Γ₈⊗(e + t₂) Jahn–Teller model: lowest level of a sector

An electronic quartet is coupled to five degenerate vibrations aᵢ through Hermitian 4×4 matrices with ΓᵢΓₖ + ΓₖΓᵢ = 2δᵢₖ. Their number of quanta, N = Σaᵢ†aᵢ, has no cut-off, and in units of one quantum
H = N + 0.4ΣᵢΓᵢ(aᵢ + aᵢ†).
Enclose the lowest energy E among the states that H connects to a state of one quantum that ΣΓᵢaᵢ annihilates.

Bounds are rounded outwards (lower ones down, upper ones up). Gaps, misses and percentage errors come from the printed numbers.

With A = ΣΓᵢaᵢ, anticommutation gives AA† + A†A = 2N + 5. So repeated A† generates a chain from N = 1, along which A†A takes the values 0, 7, 2, 9, 4, …. In this chain d(n) = ⟨n|H|n⟩ and β(n) = ⟨n−1|H|n⟩², counting sites from 0.
d(2j) = 2j + 1, β(2j) = 0.16(2j).
d(2j+1) = 2j + 2, β(2j+1) = 0.16(2j+7).
Thus d = 1, 2, 3, 4, 5, 6, 7, 8, … and β = 0, 1.12, 0.32, 1.44, 0.64, 1.76, 0.96, 2.08, ….

For any weight q > 0, a link can lower the energy by at most qψ(n)² + (β/q)ψ(n−1)², by a completed square. So H ≥ diag R, with R(n) = d(n) − q(n) − β(n+1)/q(n+1) and q(0) = 0. The weights q(2j) = 2j and q(2j+1) = 0.2(2j+7) give
R(2j) = 2j + 1 − 2j − 0.8 = 0.2,
R(2j+1) = 2j + 2 − 0.2(2j+7) − 0.16 = 1.6j + 0.44.
So R = 0.2, 0.44, 0.2, 2.04, 0.2, … and E ≥ R(0) = 0.2.

Now keep sites 0 to 4 exact. For the tail, q(2j) = 0.8(2j) and q(2j+1) = 0.32(2j+7) give
R(2j) = 2j + 1 − 0.8(2j) − 0.5 = 0.4j + 0.5,
R(2j+1) = 2j + 2 − 0.32(2j+7) − 0.2 = 1.36j − 0.44.
Beyond site 4, R(n) ≥ R(6) = 1.7 ≥ x = 0.287, so there the pivots of H − x, eliminated inwards by p(n) = d(n) − x − β(n+1)/p(n+1), are at least q(n). From q(5) = 3.52, rounding down:
p(4): 4.713 − 1.76/3.52 → 4.213
p(3): 3.713 − 0.64/4.213 → 3.561
p(2): 2.713 − 1.44/3.561 → 2.308
p(1): 1.713 − 0.32/2.308 → 1.574
p(0): 0.713 − 1.12/1.574 → 0.001
All are positive, so E ≥ 0.287. The state ψ = (20, −13, 3, −1) has Σψ² = 579 and Σdψ² = 400 + 338 + 27 + 4 = 769, and the links subtract 2(260√1.12 + 39√0.32 + 3√1.44) ≥ 601.63, so ⟨H⟩ ≤ (769 − 601.63)/579 ≤ 0.29.

The coupling lowers the level by S = d(0) − E ≈ 0.712. Each row is a separate certificate, whose pivots keep more digits than the worked ones.
last site kept | lower (pivots) | upper (chain cut there) | gap/S | time
1 | 0.268 | 0.330 | 0.087 | 3 ms
2 | 0.2862 | 0.2945 | 0.012 | 5 ms
3 | 0.28798 | 0.28839 | 5.8e-4 | 3 ms
4 | 0.288088 | 0.288122 | 4.8e-5 | 5 ms
5 | 0.28810112 | 0.28810190 | 1.1e-6 | 3 ms
6 | 0.288101305 | 0.288101351 | 6.5e-8 | 5 ms

The bound 0.2 misses by 12% of S, of which 87% is ⟨R⟩ − R(0) and 13% the dropped squares. Uncertified, ⟨N⟩ ≈ 1.35.

Second-order perturbation theory about site 0 gives 1 − 1.12/1 ≈ −0.120, which is too low by 57% of S. Fourth order adds (1.12/1²)(1.12/1 − 0.32/2) ≈ 1.075, and the sum, 0.955, is too high by 94% of S.

With the couplings scaled by λ, new round weights, and the miss and S taken from each row's upper bound:
λ | bound from the least R | E | its miss/S
0.25 | 0.9200 | [0.9337, 0.9338] | 21%
0.5 | 0.7500 | [0.7659, 0.7660] | 6.8%
1.5 | −0.440 | [−0.273, −0.272] | 13%
2 | −1.000 | [−0.882, −0.881] | 6.3%
3 | −2.600 | [−2.218, −2.217] | 12%